The saturation field of the spin-1 Heisenberg J₁–J₃ chain

Each site n ∈ ℤ has a spin Sₙ of length 1 (ħ = 1), and

H = H₀ − h Sᶻ_total, with H₀ = Σₙ [−Sₙ·Sₙ₊₁ + 0.25 Sₙ·Sₙ₊₃].

Bracket h_sat, the least h at which the polarized state is a ground state.

Bounds are rounded outwards (lower ones down, upper ones up), but values after ≈ are rounded to the nearest. Excesses come from the printed numbers.

The polarized state has ⟨H₀⟩ = −1 + 0.25 × 1 = −0.75 per site. A magnon (one spin lowered by a step) of momentum k costs h + T(k), with T(k) = 1.5 − 2 cos k + 0.5 cos 3k.

With u = cos k, h + T = h + 2u³ − 3.5u + 1.5. This is h at k = 0 and h + 3 at k = π. Over all k, the largest root in h occurs at k ≈ 0.223π. Below it a magnon lowers the energy, so h_sat ≥ h₁ = (−27 + 7√21)/18 ≈ 0.28211.

For each spin let ν = s − Sᶻ and β = S⁺/√(2s). Then, summing the quadratic form over sites, H = const + β†(h + T)β + V, with

V = Σₙ [−νₙνₙ₊₁ + 0.25 νₙνₙ₊₃ + (h + 1.5) νₙ(νₙ − 1)/2].

Magnons attract through νₙνₙ₊₁, so h₁ might not suffice.

From above, H is the sum of the translates of

K = −(1/3) (S₁·S₂ + S₂·S₃ + S₃·S₄) + (1/4) S₁·S₄ − h[(1/4) (Sᶻ₁ + Sᶻ₂ + Sᶻ₃ + Sᶻ₄)],

whose polarized state lies below all its states with 1, 2, 3 and 4 magnons beyond h ≈ 1.021, 0.532, 0.355 and 0.266 respectively (no larger number needs more than the highest of these), so h_sat ≤ 1.021. Longer runs of sites, and added terms that cancel between translates, give these upper bounds:

cluster | equal shares | best terms added | excess over 0.28211 | time
S₁…S₄ | 1.021 | 0.297 | 5.3% | 0.1 s
S₁…S₅ | 0.727 | 0.28212 | 0.0035% | 0.3 s

So 0.28211 ≤ h_sat ≤ 0.28212, which is within 0.00001 of h₁. The upper bound comes from the row S₁…S₅, by a separate certificate that is not printed.

With coupling g on Sₙ·Sₙ₊₃, the cluster S₁…S₅ confirms each h₁ as h_sat to 0.00001:

g | h₁ | reached at
0.375 | (−45 + 17√17)/36 ≈ 0.6970 | k ≈ 0.259π
0.5 | (−9 + 5√15)/9 ≈ 1.1517 | k ≈ 0.277π
0.75 | (−9 + 13√13)/18 ≈ 2.1040 | k ≈ 0.295π
1 | 16√3/9 ≈ 3.0792 | k ≈ 0.304π